BH₃⁷⁺ as a zigzag: a two-sided bound from Temple's inequality, with the next level bounded by Sturmians

An electron moves around these fixed nuclei, with positions (x, y, z) in bohr:
  1: charge 5 at (0.008, 0.003, 0)
  2: charge 1 at (−0.142, −0.133, 0)
  3: charge 1 at (−0.342, −0.033, 0)
  4: charge 1 at (−0.492, −0.169, 0)
E is the ground-state energy. In atomic units, without the constant repulsion between the nuclei, H = −∇²/2 + V, where V is the sum over the nuclei of −(charge)/(distance from the nucleus). Write Δ for ∇².
A variational calculation with many Gaussians gives E ≈ −21.310 (computed). It guides the search, but the proof does not rely on it. The task is to bound E from both sides, without a basis set. Proved bounds are rounded outwards at each step, and the window comes from the printed bounds.

Let E₁ be the next level among states that are even in z, as the lowest one is. On these states (H − E)(H − E₁) ≥ 0, as no level lies between. For a trial state with mean ⟨H⟩ < E₁ and variance σ² = ⟨H²⟩ − ⟨H⟩², that gives
  ⟨H⟩ − σ²/(E₁ − ⟨H⟩) ≤ E ≤ ⟨H⟩ (Temple's inequality).
E₁ may be replaced by a proved lower bound that is still above ⟨H⟩, but not by a variational estimate, which is too high. So first bound E₁ from below.

Let T = (k² − ∇²)/2. By the Birman–Schwinger principle, H has as many levels below −k²/2 as −kT⁻¹V has eigenvalues above k. For one nucleus of charge Z, that operator's eigenvalues are Z/n, and its eigenfunctions are the Sturmians of shell n, which are hydrogen-like orbitals that all have the exponent k. Keep the shells n ≤ N on each nucleus, and raise its other eigenvalues to Z/(N + 1). In the inner product ⟨f|T|g⟩, that gives
  −kT⁻¹V ≤ C + F,
where the number C is the sum of Z/(N + 1) over the nuclei, and F is the sum of Z(1/n − 1/(N + 1)) times the projection on each shell that is kept. F has finite rank, so its eigenvalues are those of a small matrix of the Sturmians' overlaps. These are polynomials times exponentials, such as (1 + kR) exp(−kR) for two 1s Sturmians a distance R apart. If C plus F's second largest eigenvalue on these states is at most k, then E₁ ≥ −k²/2. Here are the smallest such k, rounded up, as shells are added:
  N | size of the matrix | C | k | F's two largest eigenvalues | −k²/2, rounded down
  1 | 4 | 4.000 | 4.7 | 3.071, 0.695 | −11.1
  2 | 16 | 2.667 | 4.35 | 4.359, 1.682 | −9.5
One more step, not shown, raises the bound by less than 5% of its distance from the computed E, so it is not kept. At k = 4.35, the condition was verified in interval arithmetic, which proves E₁ ≥ −9.5.

Terms that are alike share a coefficient, and are written as sums:
  Σ is over all the nuclei
  Σ_A is over nucleus 1
  Σ_B is over nucleus 2
  Σ_C is over nucleus 3
  Σ_K is over the pair (1, 2), 0.20 apart
  Σ_L is over the pair (2, 3), 0.22 apart
  Σ_M is over the pair (3, 4), 0.20 apart
Inside a sum, a is the electron's distance from the first nucleus and b from the second. So |∇a| = 1 and Δa = 2/a, and c = ∇a·∇b is the cosine of the angle between the directions to the two nuclei. Also r² = x² + y² + z².

Now take ψ = P, with P a combination of Slater-like functions, so that Hψ = VP − ΔP/2. The variance is the mean square of Hψ/ψ − ⟨H⟩, the deviation of the local energy. The tables of regions show where that is large, but do not steer the search. Each round scans a fixed list of functions, with exponents and constants sized from the variational calculation, skipping any that are nearly combinations of those in use. Of the candidates that do not raise ⟨H⟩ too far, it keeps the one that gives the least σ². The others shown are sampled afterwards, favouring a low σ² or ⟨H⟩ but leaving out near-ties with the one kept. These rounds are only computed, and the last state is then treated rigorously.

Using the computed E, draw an exponent at random near 0.9√(−2E), and round it. Start with equal orbitals on all the nuclei, P = Σ(exp(−5.9a)).
Then ⟨H⟩ ≈ −17.4 and σ² ≈ 190. Temple's correction is about 190/7.9 ≈ 24.

Round 1. The variance comes from these regions:
  region | probability | share of σ² | mean deviation there
  within 0.1 of nucleus 1 | 3% | 11% | −23
  within 0.1 of nucleus 2 | 4% | 17% | 13
  within 0.1 of nucleus 3 | 4% | 23% | 21
  within 0.1 of nucleus 4 | 3% | 32% | 33
  in between | 82% | 17% | −2
  over 0.5 from every nucleus | 4% | under 0.5% | −2.3
Some of the candidates have these Laplacians:
  f = Σ_K(a exp(−5.9b)), Δf = Σ_K((2/a − 11.8a/b + 34.81a − 11.8c) exp(−5.9b)).
  f = Σ_C(exp(−20a)), Δf = Σ_C((400 − 40/a) exp(−20a)).
  f = Σ_K(exp(−5.9a)/(1 + b)), Δf = Σ_K((−11.8/(a(1 + b)) + 34.81/(1 + b) − 2/(b(1 + b)²) + 11.8c/(1 + b)² + 2/(1 + b)³) exp(−5.9a)).
  f = Σ_L((a + b)² exp(−2.95a − 2.95b)), Δf = Σ_L((4(a + b)/a − 5.9(a + b)²/a + 4(a + b)/b − 5.9(a + b)²/b + 4(1 + c) − 23.6(1 + c)(a + b) + 17.405(1 + c)(a + b)²) exp(−2.95a − 2.95b)).
With the coefficients that minimize σ² for each of the 90 candidates, the results include:
  function | its coefficient | ⟨H⟩ | σ²
  Σ_K(a exp(−5.9b)) | 2.0 | −17.24 | 180
  Σ_C(exp(−20a)) | −0.29 | −17.53 | 157
  Σ_K(exp(−5.9a)/(1 + b)) | 13 | −21.11 | 23.9
  Σ_L((a + b)² exp(−2.95a − 2.95b)) | 13 | −15.57 | 71.3
Keep Σ_K(exp(−5.9a)/(1 + b)). Rounded, P = Σ(exp(−5.9a)) + 13 Σ_K(exp(−5.9a)/(1 + b)).
Then ⟨H⟩ ≈ −21.1 and σ² ≈ 24. Temple's correction is about 24/12 ≈ 2.0.

Round 2. The variance comes from these regions:
  region | probability | share of σ² | mean deviation there
  within 0.1 of nucleus 1 | 11% | 53% | 7
  within 0.1 of nucleus 2 | 4% | 11% | 4
  within 0.1 of nucleus 3 | 2% | 4% | 2
  within 0.1 of nucleus 4 | under 0.5% | 14% | 20
  in between | 80% | 18% | −1.3
  over 0.5 from every nucleus | 3% | under 0.5% | −0.9
Some of the candidates have these Laplacians:
  f = exp(−5.9√(0.05 + r²)), Δf = (34.81r²/(0.05 + r²) + 5.9r²/((0.05 + r²)√(0.05 + r²)) − 17.7/√(0.05 + r²)) exp(−5.9√(0.05 + r²)).
  f = Σ_L((b − a) exp(−5.9b)), Δf = Σ_L((−2/a + 2/b − 11.8(b − a)/b + 11.8(c − 1) + 34.81(b − a)) exp(−5.9b)).
  f = Σ_K((a + b) exp(−2.95a − 2.95b)), Δf = Σ_K((2/a − 5.9(a + b)/a + 2/b − 5.9(a + b)/b − 11.8(1 + c) + 17.405(1 + c)(a + b)) exp(−2.95a − 2.95b)).
  f = x exp(−5.9√(0.2 + r²))/(0.2 + r²), Δf = (−29.5x/((0.2 + r²)√(0.2 + r²)) − 10x/(0.2 + r²)² + 34.81r²x/(0.2 + r²)² + 29.5r²x/((0.2 + r²)²√(0.2 + r²)) + 8r²x/(0.2 + r²)³) exp(−5.9√(0.2 + r²)).
With the coefficients that minimize σ² for each of the 89 candidates, the results include:
  function | its coefficient | ⟨H⟩ | σ²
  exp(−5.9√(0.05 + r²)) | 12 | −21.21 | 3.68
  Σ_L((b − a) exp(−5.9b)) | 1.3 | −21.13 | 22.4
  Σ_K((a + b) exp(−2.95a − 2.95b)) | 12 | −21.17 | 4.28
  x exp(−5.9√(0.2 + r²))/(0.2 + r²) | −4.5 | −21.10 | 23.3
Keep exp(−5.9√(0.05 + r²)). Rounded, P = Σ(exp(−5.9a)) + 20 Σ_K(exp(−5.9a)/(1 + b)) + 12 exp(−5.9√(0.05 + r²)).
Then ⟨H⟩ ≈ −21.21 and σ² ≈ 3.7. Temple's correction is about 3.7/12 ≈ 0.31.

Round 3. The variance comes from these regions:
  region | probability | share of σ² | mean deviation there
  within 0.1 of nucleus 1 | 10% | 10% | 0.3
  within 0.1 of nucleus 2 | 4% | 8% | 0.2
  within 0.1 of nucleus 3 | 1% | 7% | −5
  within 0.1 of nucleus 4 | under 0.5% | 14% | 9
  in between | 81% | 60% | within ±0.05
  over 0.5 from every nucleus | 4% | 1% | 0.6
Some of the candidates have these Laplacians:
  f = Σ_M(exp(−5.9a − 2.95b)), Δf = Σ_M((−11.8/a − 5.9/b + 8.7025(5 + 4c)) exp(−5.9a − 2.95b)).
  f = Σ_L(ab exp(−5a − 5b)), Δf = Σ_L((2a/b + 2b/a − 10a(2 + c) − 10b(2 + c) + 2c + 50ab(1 + c)) exp(−5a − 5b)).
  f = Σ_B(exp(−5.9a)/(0.2 + a)), Δf = Σ_B((−11.8/(a(0.2 + a)) + 34.81/(0.2 + a) − 2/(a(0.2 + a)²) + 11.8/(0.2 + a)² + 2/(0.2 + a)³) exp(−5.9a)).
  f = Σ_L(exp(−2.95a − 2.95b)), Δf = Σ_L((−5.9/a − 5.9/b + 17.405(1 + c)) exp(−2.95a − 2.95b)).
  f = Σ_C(exp(−10a)), Δf = Σ_C((100 − 20/a) exp(−10a)).
With the coefficients that minimize σ² for each of the 88 candidates, the results include:
  function | its coefficient | ⟨H⟩ | σ²
  x exp(−5.9√(0.2 + r²))/(0.2 + r²) | −12 | −21.276 | 2.40
  Σ_M(exp(−5.9a − 2.95b)) | no gain (meaning under about 1%)
  Σ_L(ab exp(−5a − 5b)) | 31 | −21.248 | 3.22
  Σ_B(exp(−5.9a)/(0.2 + a)) | −0.027 | −21.214 | 3.64
  Σ_K((a + b) exp(−2.95a − 2.95b)) | 6.0 | −21.222 | 2.68
  Σ_L(exp(−2.95a − 2.95b)) | 9.7 | −21.270 | 1.77
  Σ_C(exp(−10a)) | 0.15 | −21.208 | 3.64
Keep Σ_L(exp(−2.95a − 2.95b)). Rounded, P = Σ(exp(−5.9a)) + 60 Σ_K(exp(−5.9a)/(1 + b)) + 30 exp(−5.9√(0.05 + r²)) + 10 Σ_L(exp(−2.95a − 2.95b)).
Then ⟨H⟩ ≈ −21.28 and σ² ≈ 1.8. Temple's correction is about 1.8/12 ≈ 0.15.

Round 4. The variance comes from these regions:
  region | probability | share of σ² | mean deviation there
  within 0.1 of nucleus 1 | 9% | 18% | −0.1
  within 0.1 of nucleus 2 | 4% | 29% | 2.3
  within 0.1 of nucleus 3 | 1% | 6% | 0.7
  within 0.1 of nucleus 4 | under 0.5% | 2% | −3.9
  in between | 82% | 44% | −0.1
  over 0.5 from every nucleus | 4% | 1% | 0.5
Some of the candidates have these Laplacians:
  f = Σ_C(a² exp(−20a)), Δf = Σ_C((6 − 120a + 400a²) exp(−20a)).
  f = Σ_L(exp(−5.9b)/(0.2 + a)), Δf = Σ_L((−11.8/(b(0.2 + a)) + 34.81/(0.2 + a) − 2/(a(0.2 + a)²) + 11.8c/(0.2 + a)² + 2/(0.2 + a)³) exp(−5.9b)).
  f = Σ_L(exp(−5.9a)/(0.2 + b)), Δf = Σ_L((−11.8/(a(0.2 + b)) + 34.81/(0.2 + b) − 2/(b(0.2 + b)²) + 11.8c/(0.2 + b)² + 2/(0.2 + b)³) exp(−5.9a)).
With the coefficients that minimize σ² for each of the 87 candidates, the results include:
  function | its coefficient | ⟨H⟩ | σ²
  Σ_C(a² exp(−20a)) | 170 | −21.276 | 1.61
  Σ_L(exp(−5.9b)/(0.2 + a)) | −0.83 | −21.285 | 1.51
  Σ_L(ab exp(−5a − 5b)) | 130 | −21.303 | 0.609
  Σ_L(exp(−5.9a)/(0.2 + b)) | −1.5 | −21.297 | 0.933
Keep Σ_L(ab exp(−5a − 5b)). Rounded, P = Σ(exp(−5.9a)) + 44 Σ_K(exp(−5.9a)/(1 + b)) + 16 exp(−5.9√(0.05 + r²)) + 8 Σ_L(exp(−2.95a − 2.95b)) + 130 Σ_L(ab exp(−5a − 5b)).
Then ⟨H⟩ ≈ −21.303 and σ² ≈ 0.63. Temple's correction is about 0.63/12 ≈ 0.053.

Round 5. The variance comes from these regions:
  region | probability | share of σ² | mean deviation there
  within 0.1 of nucleus 1 | 9% | 26% | 0.2
  within 0.1 of nucleus 2 | 4% | 14% | 0.9
  within 0.1 of nucleus 3 | 1% | 12% | −1.0
  within 0.1 of nucleus 4 | under 0.5% | 1% | within ±0.05
  in between | 82% | 46% | −0.1
  over 0.5 from every nucleus | 4% | 1% | 0.13
Some of the candidates have these Laplacians:
  f = Σ_K(exp(−5a − 5b)), Δf = Σ_K((−10/a − 10/b + 50 + 50c) exp(−5a − 5b)).
  f = Σ_K(exp(−10a − 10b)), Δf = Σ_K((−20/a − 20/b + 200 + 200c) exp(−10a − 10b)).
  f = Σ_L((a − b)² exp(−2.95a − 2.95b)), Δf = Σ_L((4(a − b)/a − 5.9(a − b)²/a − 4(a − b)/b − 5.9(a − b)²/b + 4(1 − c) + 17.405(1 + c)(a − b)²) exp(−2.95a − 2.95b)).
  f = y exp(−10√(0.2 + r²)), Δf = (100r²y/(0.2 + r²) + 10r²y/((0.2 + r²)√(0.2 + r²)) − 50y/√(0.2 + r²)) exp(−10√(0.2 + r²)).
With the coefficients that minimize σ² for each of the 86 candidates, the results include:
  function | its coefficient | ⟨H⟩ | σ²
  Σ_K(exp(−5a − 5b)) | −2.7 | −21.304 | 0.421
  Σ_K(exp(−10a − 10b)) | −3.9 | −21.304 | 0.395
  x exp(−5.9√(0.2 + r²))/(0.2 + r²) | −7.0 | −21.305 | 0.537
  Σ_L((a − b)² exp(−2.95a − 2.95b)) | 4.3 | −21.303 | 0.602
  Σ_C(exp(−20a)) | 0.29 | −21.304 | 0.543
  y exp(−10√(0.2 + r²)) | no gain
Keep Σ_K(exp(−10a − 10b)). Rounded, P = Σ(exp(−5.9a)) + 44 Σ_K(exp(−5.9a)/(1 + b)) + 15 exp(−5.9√(0.05 + r²)) + 8 Σ_L(exp(−2.95a − 2.95b)) + 100 Σ_L(ab exp(−5a − 5b)) − 4 Σ_K(exp(−10a − 10b)).
Then ⟨H⟩ ≈ −21.304 and σ² ≈ 0.40. Temple's correction is about 0.40/12 ≈ 0.033.

Round 6. The variance comes from these regions:
  region | probability | share of σ² | mean deviation there
  within 0.1 of nucleus 1 | 9% | 16% | 0.2
  within 0.1 of nucleus 2 | 4% | 12% | 0.2
  within 0.1 of nucleus 3 | 1% | 4% | 0.2
  within 0.1 of nucleus 4 | under 0.5% | 2% | −0.1
  in between | 82% | 65% | within ±0.05
  over 0.5 from every nucleus | 4% | 1% | 0.11
Some of the candidates have these Laplacians:
  f = Σ_A(a exp(−10a)), Δf = Σ_A((2/a − 40 + 100a) exp(−10a)).
  f = Σ_M(exp(−1.18a − 4.72b)), Δf = Σ_M((−2.36/a − 9.44/b + 1.3924(17 + 8c)) exp(−1.18a − 4.72b)).
  f = Σ_K(exp(−2.95a − 5.9b)), Δf = Σ_K((−5.9/a − 11.8/b + 8.7025(5 + 4c)) exp(−2.95a − 5.9b)).
With the coefficients that minimize σ² for each of the 85 candidates, the results include:
  function | its coefficient | ⟨H⟩ | σ²
  Σ_A(a exp(−10a)) | −6.4 | −21.304 | 0.352
  Σ_M(exp(−1.18a − 4.72b)) | −0.90 | −21.305 | 0.326
  y exp(−10√(0.2 + r²)) | 56 | −21.304 | 0.388
  Σ_K(exp(−2.95a − 5.9b)) | no gain
  x exp(−5.9√(0.2 + r²))/(0.2 + r²) | −7.5 | −21.306 | 0.305
Keep x exp(−5.9√(0.2 + r²))/(0.2 + r²). Rounded, P = Σ(exp(−5.9a)) + 42 Σ_K(exp(−5.9a)/(1 + b)) + 15 exp(−5.9√(0.05 + r²)) + 7 Σ_L(exp(−2.95a − 2.95b)) + 80 Σ_L(ab exp(−5a − 5b)) − 4 Σ_K(exp(−10a − 10b)) − 8x exp(−5.9√(0.2 + r²))/(0.2 + r²).
Then ⟨H⟩ ≈ −21.306 and σ² ≈ 0.31. Temple's correction is about 0.31/12 ≈ 0.026.

Round 7. The variance comes from these regions:
  region | probability | share of σ² | mean deviation there
  within 0.1 of nucleus 1 | 9% | 21% | 0.4
  within 0.1 of nucleus 2 | 4% | 15% | 0.3
  within 0.1 of nucleus 3 | 1% | 4% | within ±0.05
  within 0.1 of nucleus 4 | under 0.5% | 3% | within ±0.05
  in between | 82% | 56% | −0.06
  over 0.5 from every nucleus | 4% | 1% | −0.01
Some of the candidates have these Laplacians:
  f = Σ_A(a² exp(−20a)), Δf = Σ_A((6 − 120a + 400a²) exp(−20a)).
  f = Σ_L((a² − b²) exp(−20a)), Δf = Σ_L((−120a + 40b²/a + 400a² − 400b² + 80bc) exp(−20a)).
  f = Σ_K((a² − b²) exp(−20a)), Δf = Σ_K((−120a + 40b²/a + 400a² − 400b² + 80bc) exp(−20a)).
  f = r² exp(−5.9√(0.2 + r²)), Δf = (6 + 34.81r⁴/(0.2 + r²) + 5.9r⁴/((0.2 + r²)√(0.2 + r²)) − 41.3r²/√(0.2 + r²)) exp(−5.9√(0.2 + r²)).
  f = Σ_M((a² − b²) exp(−10a)), Δf = Σ_M((−60a + 20b²/a + 100a² − 100b² + 40bc) exp(−10a)).
  f = Σ_M((a − b) exp(−5.9a)), Δf = Σ_M((2/a − 11.8(a − b)/a − 2/b + 11.8(c − 1) + 34.81(a − b)) exp(−5.9a)).
With the coefficients that minimize σ² for each of the 84 candidates, the results include:
  function | its coefficient | ⟨H⟩ | σ²
  Σ_A(a² exp(−20a)) | −130 | −21.3080 | 0.232
  Σ_L((a² − b²) exp(−20a)) | −4.9 | −21.3066 | 0.262
  Σ_K((a² − b²) exp(−20a)) | −12 | −21.3080 | 0.201
  r² exp(−5.9√(0.2 + r²)) | no gain
  Σ_M((a² − b²) exp(−10a)) | −2.0 | −21.3067 | 0.301
  Σ_M((a − b) exp(−5.9a)) | no gain
Keep Σ_K((a² − b²) exp(−20a)). Rounded, P = Σ(exp(−5.9a)) + 42 Σ_K(exp(−5.9a)/(1 + b)) + 19 exp(−5.9√(0.05 + r²)) + 7 Σ_L(exp(−2.95a − 2.95b)) + 70 Σ_L(ab exp(−5a − 5b)) − 3 Σ_K(exp(−10a − 10b)) − 9x exp(−5.9√(0.2 + r²))/(0.2 + r²) − 12 Σ_K((a² − b²) exp(−20a)).
Then ⟨H⟩ ≈ −21.308 and σ² ≈ 0.20. Temple's correction is about 0.20/12 ≈ 0.017.
One more round still finds a gain, but only seven rounds were planned, so stop here.

For the last state kept, integration with interval arithmetic on boxes, with separate bounds at the nuclei and far away, gives −21.3094 ≤ ⟨H⟩ ≤ −21.3065 and σ² ≤ 0.206. Temple's correction is at most 0.206/11.8 ≤ 0.0175, which proves −21.3269 ≤ E ≤ −21.3065, a window of 0.020.